Consistent marginals for the spin-(½, 2) XXZ chain with a staggered field along z

Each cell n ∈ ℤ has spins aₙ and bₙ of lengths ½ and 2 (ħ = 1), and

H = Σₙ [aˣₙbˣₙ + aʸₙbʸₙ + bˣₙaˣₙ₊₁ + bʸₙaʸₙ₊₁ + 0.25 (aᶻₙbᶻₙ + bᶻₙaᶻₙ₊₁ + aᶻₙ) − 0.25 bᶻₙ].

Bound the ground-state energy per cell, e, by requiring a cluster's density matrix to look translation invariant.

Gaps and percentages come from the printed, rounded numbers, unless stated otherwise.

On the consecutive sites b₁, a₂, b₂, a₃, b₃ (written b₁…b₃), sharing each term equally among its copies gives

K = (1/2) (aˣ₂bˣ₂ + aʸ₂bʸ₂ + aˣ₃bˣ₃ + aʸ₃bʸ₃ + bˣ₁aˣ₂ + bʸ₁aʸ₂ + bˣ₂aˣ₃ + bʸ₂aʸ₃) + (1/8) (aᶻ₂bᶻ₂ + aᶻ₃bᶻ₃ + bᶻ₁aᶻ₂ + bᶻ₂aᶻ₃ + aᶻ₂ + aᶻ₃) − (1/12) (bᶻ₁ + bᶻ₂ + bᶻ₃),

whose translates add up to H. The lowest sectors of K begin at −2.349 for total Sᶻ = 1 (70 states), −2.3734 for 2 (58) and −2.346 for 3 (41). So e ≥ −2.3734 (bounds are verified and rounded outwards). Averaged over translations, the true state has the same reduced density matrix (marginal) on b₁a₂b₂ and b₂a₃b₃, and minimizing ⟨K⟩ under that condition raises the bound to −2.3572. To see what matters, each row below requires one more operator to have the same mean on all its copies in the cluster. Each was picked for its gain and simplicity, from up to 13 tried at that step.

operator | copies' means in the previous optimal density matrix | e ≥ | part of the full gain so far | lost if only this row is dropped (from unrounded values)
bᶻₙ | 0.84, 0.49, 0.84 | −2.3646 | 54% | 18%
(bᶻₙ)² | 1.10, 1.24, 1.10 | −2.3610 | 77% | 7%
aˣₙbˣₙ + aʸₙbʸₙ | −1.010, −1.053 | −2.3588 | 90% | 1%
bˣₙaˣₙ₊₁ + bʸₙaʸₙ₊₁ | −1.032, −1.024 | −2.3586 | 91% | 1%
(bᶻₙ)³ | 1.716, 1.697, 1.716 | −2.3585 | 92% | 2%
bᶻₙ(bᶻₙ₊₁)² | 0.595, 0.617 | −2.3584 | 93% | 2%
(bᶻₙ)²bᶻₙ₊₁ | 0.615, 0.580 | −2.3581 | 94% | 2%

The multipliers of these conditions add terms that cancel between translates. Rounded, they give the certificate

K′ = 0.555 (aˣ₂bˣ₂ + aʸ₂bʸ₂) + 0.445 (aˣ₃bˣ₃ + aʸ₃bʸ₃) + 0.445 (bˣ₁aˣ₂ + bʸ₁aʸ₂) + 0.555 (bˣ₂aˣ₃ + bʸ₂aʸ₃) + 0.125 aᶻ₂bᶻ₂ + 0.125 aᶻ₃bᶻ₃ + 0.125 bᶻ₁aᶻ₂ + 0.125 bᶻ₂aᶻ₃ + 0.125 aᶻ₂ + 0.125 aᶻ₃ − 0.005 bᶻ₁ − 0.24 bᶻ₂ − 0.005 bᶻ₃ − 0.05 (bᶻ₁)² + 0.1 (bᶻ₂)² − 0.05 (bᶻ₃)² + 0.01 (bᶻ₁)³ − 0.02 (bᶻ₂)³ + 0.01 (bᶻ₃)³ − 0.015 bᶻ₁(bᶻ₂)² + 0.015 bᶻ₂(bᶻ₃)² + 0.015 (bᶻ₁)²bᶻ₂ − 0.015 (bᶻ₂)²bᶻ₃.

The lowest sectors of K′ begin at −2.352 for total Sᶻ = 0, −2.35862 for 1 and −2.35810 for 2. So e ≥ −2.3587. The last row's −2.3581 uses the multipliers before rounding, and the full −2.3572 uses all the conditions, in separate certificates.

Matrix-product states of bond dimension χ give e ≤ −2.311 (χ = 2), −2.322 (χ = 4) and −2.324 (χ = 8 to 32). The best product state found has −2.078, so the correlation energy is about 0.246. The table's three lower bounds impose no condition, equal means for the terms of H, and equal marginals. The gap from the third to −2.324 is given relative to the correlation energy.

best cluster tried of each length | states | no condition | terms of H | marginals | gap | time
b₁a₂b₂ | 50 | −2.405 | −2.405 | −2.405 | 33% | 0.09 s
a₁…b₂ | 100 | −2.464 | −2.392 | −2.392 | 28% | 0.2 s
b₁…b₃ | 500 | −2.3734 | −2.360 | −2.3572 | 13% | 0.8 s
a₁…b₃ | 1000 | −2.409 | −2.355 | −2.353 | 12% | 2 s

Hence −2.353 ≤ e ≤ −2.324. The lower bound comes from the marginals on a₁…b₃, by a separate certificate that is not printed. On a₁…b₃, operators outside H close 6% of the gap left at −2.355.

uncertified mean (a selection) | optimum on 5 spins | on 6 | trial state
aˣₙbˣₙ + aʸₙbʸₙ | −1.035 | −1.050 | −1.023
bˣₙaˣₙ₊₁ + bʸₙaʸₙ₊₁ | −1.035 | −1.050 | −1.023
aᶻₙbᶻₙ | −0.187 | −0.174 | −0.187
bᶻₙaᶻₙ₊₁ | −0.187 | −0.174 | −0.187
aᶻₙ | −0.084 | −0.080 | −0.085
bᶻₙ | 0.688 | 0.580 | 0.657
(bᶻₙ)² | 1.151 | 1.043 | 1.180
(bᶻₙ)³ | 1.604 | 1.313 | 1.593

The optimum has entropy 0.49 bits on b₁…b₃ but 1.87 on b₁a₂b₂, a drop that no translation-invariant state can have. On a₁…b₃ the drop is 1.9 bits.

With coefficient g on O = −aᶻₙ + bᶻₙ, equal marginals within b₁…b₃ and freshly optimized trial states with χ ≤ 16 give:

g | e ≥ | e ≤ | product state | gap | ⟨O⟩ at the optimum | in the trial state
−0.125 | −2.289 | −2.254 | −2.020 | 15% | 0.392 | 0.375
−0.25 | −2.3572 | −2.324 | −2.078 | 13% | 0.772 | 0.742
−0.375 | −2.471 | −2.439 | −2.174 | 12% | 1.129 | 1.097
−0.5 | −2.627 | −2.598 | −2.303 | 9.8% | 1.469 | 1.441
−0.75 | −3.063 | −3.050 | −2.652 | 3.3% | 2.055 | 2.104